Cutting a 12-site piece of the square lattice into fragments: lower bounds in the Hubbard model

The sites, with one orbital each, lie on a square grid:

 1   2   3   4
 5   6   7   8
 9  10
11  12

The 16 nearest-neighbour bonds are 1–2–3–4, 5–6–7–8, 9–10, 11–12, 1–5, 2–6, 3–7, 4–8, 5–9, 6–10, 9–11 and 10–12. The Hamiltonian is H = −t Σ hᵢⱼ + Σ εᵢnᵢ + U Σ nᵢ↑nᵢ↓, where hᵢⱼ = Σσ (c†ᵢσ cⱼσ + h.c.) hops along a bond. Here t = 1 and U = 4, so energies are in units of t. The site energy εᵢ is −3 on site 6, and 0 elsewhere.

We bound E₀, the lowest energy of this finite lattice model with 12 electrons, using interacting pieces of at most six sites.

Bounds are rounded outwards (lower ones down, upper ones up), unless marked “about”. Gaps and percentages come from the printed numbers.

From above, the best determinant found, which breaks spin symmetry with |n↑ − n↓| up to 0.80, gives −10.259 and a Lanczos vector of spin 0 over 853,776 determinants gives E₀ ≤ −11.301, with a hopping energy of −12.7. For a lower bound, put xᵢ = nᵢ − 1 and qᵢ = xᵢ²/2. Since Σxᵢ = 0, the on-site terms equal 4Σqᵢ − 3x₆ − 3, and any multiple μΣxᵢ can be subtracted. If H is cut into pieces, E₀ is at least the sum of their lowest eigenvalues, each taken over all electron numbers N and spins S (Anderson's bound).

Start with the stars (a site and its neighbours). Each term is shared equally among those of the 12 pieces that contain it. Here μ = −0.6, which leaves a constant of −3. Like pieces share a row.

piece | how many | N, S | energy ≥
−0.5(h₁₂ + h₂₃ + h₂₆) + (4/3)q₁ + q₂ + q₃ + 0.8q₆ + 0.2x₁ + 0.15(x₂ + x₃) − 0.48x₆ | 4 | 4, 1 | −1.229
−0.5(h₁₂ + h₁₅) + (4/3)q₁ + q₂ + q₅ + 0.2x₁ + 0.15(x₂ + x₅) | 1 | 3, 1/2 | −0.857
−0.5(h₂₃ + h₃₄ + h₃₇) + q₂ + q₃ + q₇ + (4/3)q₄ + 0.15(x₂ + x₃ + x₇) + 0.2x₄ | 2 | 4, 1 | −1.144
−0.5(h₂₆ + h₅₆ + h₆₇ + h₆,₁₀) + q₂ + q₅ + q₇ + q₁₀ + 0.8q₆ + 0.15(x₂ + x₅ + x₇ + x₁₀) − 0.48x₆ | 1 | 5, 3/2 | −1.514
−0.5(h₃₄ + h₄₈) + q₃ + (4/3)(q₄ + q₈) + 0.15x₃ + 0.2(x₄ + x₈) | 4 | 3, 1/2 | −0.826

So E₀ ≥ −3 − 4×1.229 − 0.857 − 2×1.144 − 1.514 − 4×0.826 = −15.879. The pieces' ground states disagree: ⟨h₇₈⟩ is 0.91 in {3, 6, 7, 8} but 1.32 in {4, 7, 8} (the symmetry-averaged trial state has 0.85), and ⟨q₂⟩ is 0.080 in {2, 5, 6, 7, 10} but 0.201 in {1, 2, 3, 6} (the trial state has 0.118). Moving a little of a term to the piece where it contributes the higher energy raises the sum.

The next table tunes the shares, then adds a free-electron piece that spans the whole graph (its minimum is −Σ|one-electron levels|), and then lets overlapping pieces trade terms Sᵢ·Sⱼ, xᵢxⱼ and longer hops that cancel in the sum. Each entry has its own tuned μ.

pieces | how many | sites in each | equal | tuned | free piece | trades | gap/hopping energy | seconds
bonds | 16 | 2 | −25.49 | −25.24 | −16.92 | −16.92 | 44% | 0.7
stars | 12 | 3–5 | −15.86 | −14.38 | −14.14 | −13.95 | 21% | 1.6
connected triples | 29 | 3 | −18.14 | −17.01 | −15.10 | −15.04 | 29% | 2.9
squares | 5 | 4 | −14.71 | −14.11 | −13.88 | −13.85 | 20% | 0.7
connected sets of four | 49 | 4 | −17.63 | −13.30 | −13.30 | −12.98 | 13% | 18
fused squares (joined in pairs where they share a bond) | 4 | 6 | −12.95 | −12.25 | −12.25 | −12.16 | 6.8% | 7.2

For the fused squares, the three steps remove 42%, 0% and 5% of the equal shares' gap. Without the free piece, the tuned bonds do worse than simply dropping U, which gives about −20.11.

Here is a whole certificate on the fused squares, with the shares from the column “tuned” rounded. Here μ = 0.1, which leaves a constant of −3. Copies are images under the symmetry (2↔5, 3↔9, 4↔11, 7↔10, 8↔12). A piece's slack is its mean in the symmetry-averaged trial state less its bound.

piece | copies | N, S | energy ≥ | slack
−0.7h₁₂ − 0.3h₁₅ − 0.5(h₂₃ + h₂₆) − 0.1h₃₇ − 0.2(h₅₆ + h₆₇) + 2q₁ + 3.3q₂ + 0.6q₃ + 0.4q₅ + 0.8q₆ + 0.3q₇ − 0.05x₁ + 0.1(x₂ + x₃) − 0.5x₆ − 0.1x₇ | 2 | 6, 0 | −1.483 | 0.248
−0.5h₂₃ − 0.3h₂₆ − (h₃₄ + h₄₈ + h₇₈) − 0.9h₃₇ − 0.8h₆₇ + 0.3q₂ + 3.4q₃ + 4(q₄ + q₈) + 1.2q₆ + 3.7q₇ − 0.2(x₂ + x₃) − 0.1(x₄ + x₈) − 1.05x₆ | 2 | 6, 0 | −3.170 | 0.254

So E₀ ≥ −3 − 2×1.483 − 2×3.170 = −12.306. The slacks of all copies add up to 1.004, which is this certificate's gap up to rounding, and 51% of that lies in the piece on {2, 3, 4, 6, 7, 8} and its image. The best entry in the table of all the cuts gives −12.16 ≤ E₀ ≤ −11.301.